Choosing operators to bound an ionization energy: 8 electrons in 6 orbitals of methaneselenol with its C–Se bond stretched to 2.20 Å

Methaneselenol (CH₄Se, SMILES C[SeH]), with its C–Se bond stretched from 1.96 to 2.20 Å. Bond lengths in Å: C–H5 1.09. We keep 8 electrons in 6 localized RHF/def2-SVP orbitals, and freeze the other 36. Filled in the mean field: 1 = σ(C–H5), 2 = s(Se), 3 = p(Se), 4 = σ(C–Se). Empty: 5 = σ*(C–Se), 6 = σ*(C–H5).

Let a_p and b_p remove an up and a down electron from orbital p, and E_pq = a_p†a_q + b_p†b_q. Then H = Σ h_pq E_pq + ½ Σ (pq|rs) (E_pq E_rs − δ_qr E_ps) is defined by these rounded integrals, with h_pq = h_qp and (pq|rs) = (qp|rs) = (rs|pq). Any others are set to zero. That can drop small repulsion integrals, apart from their mean field, which we add to h. With that and the rounding, this H is only a model of the active space. Energies are in millihartree.
h11 = −2847, h22 = −2937, h33 = −2554, h44 = −2967, h55 = −2530, h66 = −1955, h12 = 4, h13 = 22, h14 = −95, h15 = −100, h16 = −193, h24 = −206, h25 = 136, h34 = 20, h36 = 21, h45 = 11, h46 = −36, h56 = −26
(11|11) = 702, (11|22) = 183, (11|33) = 200, (11|44) = 351, (11|55) = 375, (11|66) = 634, (22|22) = 521, (22|33) = 415, (22|44) = 326, (22|55) = 326, (22|66) = 183, (33|33) = 422, (33|44) = 330, (33|55) = 314, (33|66) = 197, (44|44) = 491, (44|55) = 445, (44|66) = 348, (55|55) = 450, (55|66) = 375, (66|66) = 628
(14|14) = 15, (15|15) = 21, (16|16) = 151, (23|23) = 79, (24|24) = 27, (25|25) = 40, (34|34) = 18, (35|35) = 15, (45|45) = 124, (46|46) = 13, (56|56) = 20
(11|24) = 10, (11|25) = −32, (11|34) = −10, (11|36) = −10, (11|45) = 121, (11|46) = 23, (22|15) = 14, (22|16) = 18, (22|25) = 15, (22|45) = −89, (33|15) = 13, (33|16) = 17, (33|24) = 14, (33|45) = −71, (44|14) = 23, (44|15) = 23, (44|16) = 67, (44|24) = 40, (44|25) = −49, (44|45) = 36, (55|14) = 16, (55|15) = 16, (55|16) = 84, (55|24) = 19, (55|25) = −32, (55|45) = 61, (66|24) = 10, (66|25) = −32, (66|36) = −11, (66|45) = 123, (66|46) = 17
(14|15) = 17, (14|16) = 11, (14|46) = 10, (14|56) = 13, (15|46) = 12, (15|56) = 17, (16|45) = 44, (23|34) = 14, (23|35) = −11, (24|25) = −31, (34|35) = −15, (46|56) = 15

Let E₁ be the lowest energy of this finite-basis H for 8 electrons with total spin 0 (sector 1), and E₂ that for 7 electrons with total spin 1/2 (sector 2), in the same orbitals. To bound E₂ − E₁ we need both energies from both sides. ⟨H⟩ is linear in the moments γ_pq = ⟨E_pq⟩ and Γ(pq|rs) = ⟨E_pq E_rs⟩ − δ_qr γ_ps, the spin-free one- and two-electron reduced density matrices (RDMs). As H is real, we can take the state to be real, with γ_pq = γ_qp and Γ(pq|rs) = Γ(rs|pq) = Γ(qp|sr). Minimizing ⟨H⟩ over all values of the moments that meet a chosen set of necessary conditions is a semidefinite program, and gives a lower bound (the variational 2-RDM method, or bootstrap).

Our operators are the excitations E_pq, the triplet excitations M_pq = √6 b_p†a_q, the singlet pairs S_pq = b_q a_p + b_p a_q, the triplet pairs T_pq = √6 a_q a_p, the hole pairs S† and T†, and c_p = √2 a_p and c†. The square roots only clear fractions. Averaging a state over all directions of its spin leaves γ and Γ unchanged, so we always do so, for trial states too. Then γ and Γ determine the averages of our operators' products. Normal ordering gives
⟨S_pq†S_rs⟩ = Γ(pr|qs) + Γ(ps|qr)
⟨T_pq†T_rs⟩ = Γ(pr|qs) − Γ(ps|qr)
For holes, add 2δ_pq w_rs + 2δ_rs w_pq − δ_ps w_rq − δ_rq w_ps to each Γ(pq|rs), where w = δ − γ.

The N-representability conditions that we impose are:
- Sum rules, two for the number of electrons and one for the total spin: in sector 1, Σ γ_pp = 8, Σ_r Γ(pq|rr) = 7γ_pq and Σ_r Γ(pr|rq) = −2γ_pq, and in sector 2, Σ γ_pp = 7, Σ_r Γ(pq|rr) = 6γ_pq and Σ Γ(pq|qp) = −12.
- Box bounds: 0 ≤ γ_pp ≤ 2, 0 ≤ Γ(pp|qq) ≤ 4, and any other γ is within ±1 and Γ within ±2.
- ⟨A†A⟩ ≥ 0 for each single operator A above.
- The square O†O has ⟨O†O⟩ ≥ 0 for every real combination O of the operators in a chosen basis, so that their moment matrix ⟨A†B⟩ is positive semidefinite. It has a block for each type of operator, and the constant 1 counts as type E. Complete blocks give the P (S, T), Q (S†, T†) and G (E, M) conditions.

This H is small enough to diagonalize, so we do that first. To make a trial state for each sector, we take the main kets of its exact lowest state, and optimize and round their amplitudes. Each trial state, which we don't normalize, gives an upper bound. In its kets, pq creates the singlet pair a_p†b_q† + a_q†b_p†, pp creates a_p†b_p†, and a lone p creates a_p†.
ψ₁ = 500|11 22 33 44⟩ − 75|11 22 33 55⟩ − 43|22 33 44 66⟩ − 14|11 33 44 55⟩ − 12|11 24 33 55⟩ + 7|11 22 33 45⟩ − 7|11 22 44 55⟩ + 7|14 22 33 56⟩ + 7|22 33 55 66⟩ − 6|16 22 33 45⟩ − 6|22 33 44 55⟩ − 5|11 25 33 44⟩ − 5|14 22 33 55⟩ − 3|11 22 33 66⟩
Its energy is U₁ ≈ −13568.961, and its correlation energy, counted from its first ket, is 37. The orbitals hold 1.98, 2.00, 2.00, 1.95, 0.05 and 0.02 electrons.

ψ₂ = 200|11 22 44 3⟩ − 24|11 22 55 3⟩ − 17|22 44 66 3⟩ − 16|11 22 45 3⟩ + 12|22 33 44 1⟩ + 9|11 22 34 5⟩ + 8|15 22 44 3⟩ + 5|16 22 44 3⟩ − 4|11 22 33 4⟩ + 4|11 25 44 3⟩ − 4|11 44 55 3⟩ − 4|22 44 55 3⟩ − 3|11 24 55 3⟩ − 3|16 22 45 3⟩ + 2|14 22 56 3⟩ + 2|22 45 66 3⟩ + 2|22 55 66 3⟩ − |14 22 55 3⟩ + |16 22 55 3⟩
Its energy is U₂ ≈ −13242.481, and its correlation energy, counted from the determinant of its most occupied natural orbitals, is 33. The orbitals hold 1.98, 2.00, 1.00, 1.95, 0.06 and 0.02 electrons, each rounded separately. We also solve each sector with complete blocks beforehand, and use those bounds and the exact energies to decide when to stop.

Each sector's gap is its U minus its lower bound, a gain is a rise of that bound, and the window on E₂ − E₁ is the sum of the two gaps. We use one basis for both sectors. We start with these operators in the basis:
Complete blocks: E, M, S, T
The bounds are then −13574.46 and −13260.25.

At each step we look for single operators or groups of up to three that would rule out either sector's minimizer, and shortlist them by cheap estimates that use the trial states. We try each candidate by solving both sectors again, and keep the one that narrows the window most per operator. Those that we show or work through are picked afterwards: the winner, the best for each sector alone, and a sample that favours the better ones. We give each with the lowest eigenvalue that its block would have at each sector's minimizer. It can gain only where that is negative. Choices are made before rounding, and ties or very near ties are broken arbitrarily. Gains, losses and computed bounds follow from the rounded gaps, so a very small gain or loss shows as zero. Moments, matrix entries, weights and other diagnostics are each rounded from unrounded values, so they can disagree in the last digits, or show as zero when small. Numbers are computed in floating point unless they are called proved. Proved bounds are rounded outwards, and their differences come from the printed numbers. By the minimizer we mean the optimal moments, taken near their analytic centre if they aren't unique.

The dual solution is a certificate: it writes ⟨H⟩ as the bound plus nonnegative terms, such as weighted squares. A term's slack is its value in ψ, so the slacks add up to the gap and show where the bound, or ψ, falls short. In a tight certificate, an operator's square can therefore have a large weight only if the operator nearly annihilates ψ. A certificate's split into squares isn't unique, so squares that we quote in different places can come from different splits.

Step 1. The gaps are 5.50 and 17.77. We try 18 candidates, and show 6.
The minimizer in sector 2 has Γ(23|23) = −0.17 (0.00 in ψ₂; coefficient 79 in ⟨H⟩, counting every term with this moment), γ22 = 1.97, γ33 = 1.04, Γ(22|22) = 1.95 and Γ(33|33) = 0.08. For O = S22† + S33†,
⟨O†O⟩ = [4 − 4γ22 + 2Γ(22|22)] + [4 − 4γ33 + 2Γ(33|33)] + 4Γ(23|23) = 0.02 + 0.00 − 0.68 = −0.66, against 0.002 in ψ₂.
add | eigenvalue in sector 1 | in sector 2 | gain in sector 1 | in sector 2
S11†, S44†, S45† | 0.0023 | −0.025 | 0.00 | 0.34
S13†, S22†, S44† | −0.0013 | −0.031 | 0.02 | 0.33
S22†, S33† | −0.010 | −0.32 | 0.27 | 7.86
S22†, S44†, S55† | −0.059 | −0.069 | 1.62 | 1.18
S22†, S55† | −0.012 | −0.0063 | 0.70 | 0.04
S44†, S55† | −0.020 | −0.018 | 0.46 | 0.20
We keep S22† and S33†. Since S22† puts an electron into the nearly full s(Se), it nearly annihilates ψ₂, and its square averages to only 0.0015 there. The new certificate in sector 2 has S22† in the square of S22† + 0.96 S33†, with weight 19, and its cross terms with S22† supply 73 of the coefficient 79 of Γ(23|23) in ⟨H⟩.

Step 2. The gaps are 5.23 and 9.91. We try 24 candidates, and show 10.
Sector 2. Terms with most slack, taking at most one from each block: the square of E43 + 0.91 E23 − 0.8 E35 + 1.17 + … with weight 29 has 1.8; the square of S55 + 0.36 S45 + 0.18 S44 + 0.18 S66 + … with weight 58 has 1.1.
The minimizer in sector 1 has Γ(24|24) = −0.004 (0.008 in ψ₁; coefficient 27 in ⟨H⟩), Γ(25|25) = −0.10 (−0.05 in ψ₁; coefficient 40 in ⟨H⟩), Γ(44|44) = 1.932 (1.949 in ψ₁), γ22 = 1.993, γ44 = 1.946, γ55 = 0.07, Γ(22|22) = 1.986, Γ(45|45) = −0.311 and Γ(55|55) = 0.07. For O = S44† + 0.9 S22† + 0.2 S55†,
⟨O†O⟩ = [4 − 4γ44 + 2Γ(44|44)] + 0.81[4 − 4γ22 + 2Γ(22|22)] + 0.04[4 − 4γ55 + 2Γ(55|55)] + 3.6Γ(24|24) + 0.8Γ(45|45) + 0.72Γ(25|25) = 0.080 + 0.000 + 0.154 − 0.014 − 0.249 − 0.072 = −0.101, against 0.003 in ψ₁.
add | eigenvalue 1 | eigenvalue 2 | gain 1 | gain 2
S11† | −0.00056 | −0.087 | 0.00 | 0.04
S15† | −0.0013 | −0.0024 | 0.01 | 0.00
S25† | −0.0082 | −0.0066 | 0.32 | 0.03
S26† | −0.00094 | −0.000031 | 0.01 | 0.00
S44†, S55† | −0.076 | −0.16 | 1.99 | 1.57
S46† | −0.00082 | −0.00021 | 0.01 | 0.00
S55† | −0.019 | −0.012 | 1.09 | 0.29
S56† | −0.00037 | −0.00012 | 0.01 | 0.00
T15†, T25†, T45† | −0.011 | −0.011 | 0.49 | 0.25
T15†, T45† | −0.0050 | −0.0086 | 0.09 | 0.09
We keep S44† and S55†. To see why S44† and S55† go together, note that S44†|11 22 33 55⟩ = S55†|11 22 33 44⟩. These kets have amplitudes −75 and 500 in ψ₁, so they cancel in S44† + 0.15 S55†. Its square averages to 0.00015 in ψ₁, against 0.088 for S44† alone. The new certificate in sector 1 has S55† in the square of S22† + 0.61 S44† + 0.27 S33† + 0.13 S55†, with weight 55, and its cross terms with S55† supply 29 of the coefficient 40 of Γ(25|25) in ⟨H⟩.

Step 3. The gaps are 3.24 and 8.34. We try 23 candidates, and show 8.
Sector 1. Slack in each block or other part of the certificate, leaving out any that rounds to zero: E 2.00, M 0.71, S 0.44, S† 0.03, T 0.06.
The minimizer in sector 1 has Γ(15|15) = −0.11 (−0.02 in ψ₁; coefficient 21 in ⟨H⟩) and Γ(14|14) = −0.005 (0.004 in ψ₁; coefficient 15 in ⟨H⟩). For A = S11†, B = S44†, C = S55† and D = S66†,
⟨A†A⟩ = 4 − 4γ11 + 2Γ(11|11) = 0.032
⟨A†B⟩ = 2Γ(14|14) = −0.011, ⟨B†B⟩ = 4 − 4γ44 + 2Γ(44|44) = 0.10
⟨A†C⟩ = 2Γ(15|15) = −0.21, ⟨B†C⟩ = 2Γ(45|45) = −0.61, ⟨C†C⟩ = 4 − 4γ55 + 2Γ(55|55) = 3.88
⟨A†D⟩ = 2Γ(16|16) = −0.37, ⟨B†D⟩ = 2Γ(46|46) = −0.09, ⟨C†D⟩ = 2Γ(56|56) = 0.03, ⟨D†D⟩ = 4 − 4γ66 + 2Γ(66|66) = 3.96
So O = A + 0.9B + 0.2C + 0.1D has ⟨O†O⟩ = −0.10, against 0.011 in ψ₁.
add | eigenvalue 1 | eigenvalue 2 | gain 1 | gain 2
S11†, S66† | −0.059 | −0.13 | 1.10 | 1.28
S12† | −0.0030 | −0.022 | 0.02 | 0.02
S14† | −0.0064 | −0.027 | 0.10 | 0.07
S24† | −0.0030 | −0.12 | 0.08 | 1.09
S25† | −0.0026 | −0.0094 | 0.12 | 0.32
S26† | −0.0010 | −0.00017 | 0.01 | 0.00
S34† | −0.00068 | −0.00080 | 0.00 | 0.01
S66† | −0.0021 | −0.00049 | 0.02 | 0.01
We keep S11† and S66†. Note that S11†|22 44 66 3⟩ = S66†|11 22 44 3⟩. These kets have amplitudes −17 and 200 in ψ₂, so they cancel in S11† + 0.085 S66†. Its square averages to 0.0019 in ψ₂, against 0.030 for S11† alone. The new certificate in sector 2 has S66† in the square of S11† + 0.19 S44† + 0.09 S66† + 0.06 S55† + …, with weight 69, and its cross terms with S66† supply 25 of the coefficient 151 of Γ(16|16) in ⟨H⟩.

Step 4. The gaps are 2.142 and 7.06. We try 21 candidates, and show 7.
Sector 2. Terms with most slack: the square of E23 + 0.83 E66 + 0.81 E11 − 2.14 + … with weight 38 has 1.2; the square of M45 + 0.87 M25 − 0.33 M44 − 0.33 M55 + … with weight 35 has 0.7.
The minimizer in sector 2 has Γ(23|43) = −0.07 (0.00 in ψ₂; coefficient 28 in ⟨H⟩). For A = S24† and B = S33†,
⟨A†A⟩ = 2 − γ22 − γ44 + Γ(22|44) + Γ(24|42) = 0.01
⟨A†B⟩ = 2Γ(23|43) = −0.13, ⟨B†B⟩ = 4 − 4γ33 + 2Γ(33|33) = 0.00
So O = A + B has ⟨O†O⟩ = −0.25, against 0.001 in ψ₂.
add | eigenvalue 1 | eigenvalue 2 | gain 1 | gain 2
S15† | −0.00013 | −0.0085 | 0.003 | 0.08
S24† | −0.0034 | −0.13 | 0.132 | 1.15
S25† | −0.0035 | −0.015 | 0.145 | 0.52
S35† | −0.00030 | −0.0021 | 0.001 | 0.03
S45† | −0.012 | −0.029 | 0.265 | 0.71
S56† | −0.00015 | −0.000094 | 0.007 | 0.01
T25†, T45† | −0.0036 | −0.0032 | 0.214 | 0.06
We keep S24†, which puts a singlet pair into s(Se) and σ(C–Se). Since S24† puts an electron into the nearly full s(Se), it nearly annihilates ψ₂, and its square averages to only 0.0009 there. The new certificate in sector 2 has S24† in the square of S33† + 0.27 S24† + 0.18 S11† + 0.07 S22† + …, with weight 24, and its cross terms with S24† supply 26 of the coefficient 28 of Γ(23|43) in ⟨H⟩.

Step 5. The gaps are 2.010 and 5.91. We try 21 candidates, and show 6.
Sector 1. Slack by part: E 1.22, M 0.50, S 0.11, S† 0.08, T 0.10.
Sector 2. The off-diagonal moments that lower the minimizer's energy most, relative to ψ₂, are Γ(45|45) = −0.258 (−0.228 in ψ₂; coefficient 124 in ⟨H⟩), Γ(22|45) = −0.330 (−0.347 in ψ₂; coefficient −178 in ⟨H⟩) and Γ(33|45) = −0.158 (−0.173 in ψ₂; coefficient −142 in ⟨H⟩).
The minimizer in sector 1 has γ55 = 0.057 (0.051 in ψ₁). For A = T45†, B = T16† and C = T25†,
⟨A†A⟩ = 6 − 3γ44 − 3γ55 + Γ(44|55) − Γ(45|54) = 0.001
⟨A†B⟩ = Γ(14|65) − Γ(15|64) = −0.0040, ⟨B†B⟩ = 6 − 3γ11 − 3γ66 + Γ(11|66) − Γ(16|61) = 0.001
⟨A†C⟩ = −3γ24 + Γ(24|55) − Γ(25|54) = −0.0025, ⟨B†C⟩ = Γ(12|65) − Γ(15|62) = −0.002, ⟨C†C⟩ = 6 − 3γ22 − 3γ55 + Γ(22|55) − Γ(25|52) = 0
So O = A + 0.9B + 0.8C has ⟨O†O⟩ = −0.012, against 0.0008 in ψ₁.
add | eigenvalue 1 | eigenvalue 2 | gain 1 | gain 2
S15† | −0.00012 | −0.0035 | 0.004 | 0.06
S25† | −0.0034 | −0.0079 | 0.126 | 0.33
S45† | −0.012 | −0.027 | 0.218 | 0.60
S46† | −0.000061 | −0.00033 | 0.001 | 0.01
T16†, T25†, T45† | −0.0048 | −0.0028 | 0.227 | 0.09
T25†, T45† | −0.0021 | −0.0027 | 0.117 | 0.09
We keep S45†, which puts a singlet pair into σ(C–Se) and σ*(C–Se).

With 8 operators added, the gaps are 1.792 and 5.31. We stop here, because little is left to gain in this way. Complete blocks would leave 1.467 and 4.43. This is what each of the earlier choices is now worth:
operators | loss in sector 1 if removed | in sector 2
S22†, S33† | 1.52 | 10.99
S44†, S55† | 2.89 | 3.74
S11†, S66† | 1.151 | 1.51
S24† | 0.085 | 1.04

The sum-of-squares certificate for the conditions that we chose, rounded to rational numbers and verified in exact arithmetic, proves E₁ ≥ −13570.753. These are some of its main squares:
weight | operator | slack
423 | E16 + 0.13 E55 + 0.12 E45 − 0.35 + … | 0.20
257 | E11 + 0.99 E66 + 0.54 E45 − 2.08 + … | 0.36
134 | E45 + 0.25 E25 + 0.22 E14 − 0.21 E56 + … | 0.20
33 | M45 − 0.55 M55 − 0.52 M44 − 0.15 M54 + … | 0.07
The sum E11 + E66 counts the electrons in σ(C–H5) and σ*(C–H5) together, and that number fluctuates much less than its parts: its variance is 0.00089 in ψ₁, against 0.032 for E11 alone.

The sum-of-squares certificate for the conditions that we chose, rounded to rational numbers and verified in exact arithmetic, proves E₂ ≥ −13247.79. These are some of its main squares:
weight | operator | slack
396 | E16 + 0.16 E66 + 0.13 E45 − 0.46 + … | 0.3
306 | E11 + 0.99 E66 + 0.51 E45 − 2.48 + … | 0.9
69 | E45 + 0.43 E44 + 0.3 E14 − 0.56 + … | 0.5
63 | M45 + 0.51 M25 − 0.19 M55 + 0.18 M16 + … | 0.6
The sum E11 + E66 counts the electrons in σ(C–H5) and σ*(C–H5) together, and that number fluctuates much less than its parts: its variance is 0.0079 in ψ₂, against 0.039 for E11 alone.

With the trial states, we have proved −13570.76 ≤ E₁ ≤ −13568.96 and −13247.79 ≤ E₂ ≤ −13242.48, and so 321.17 ≤ E₂ − E₁ ≤ 328.28. In particular, sector 1 is the lower. This holds for this rounded H, and is not a bound for the real molecule. Our earlier diagonalization gave E₂ − E₁ ≈ 326.05.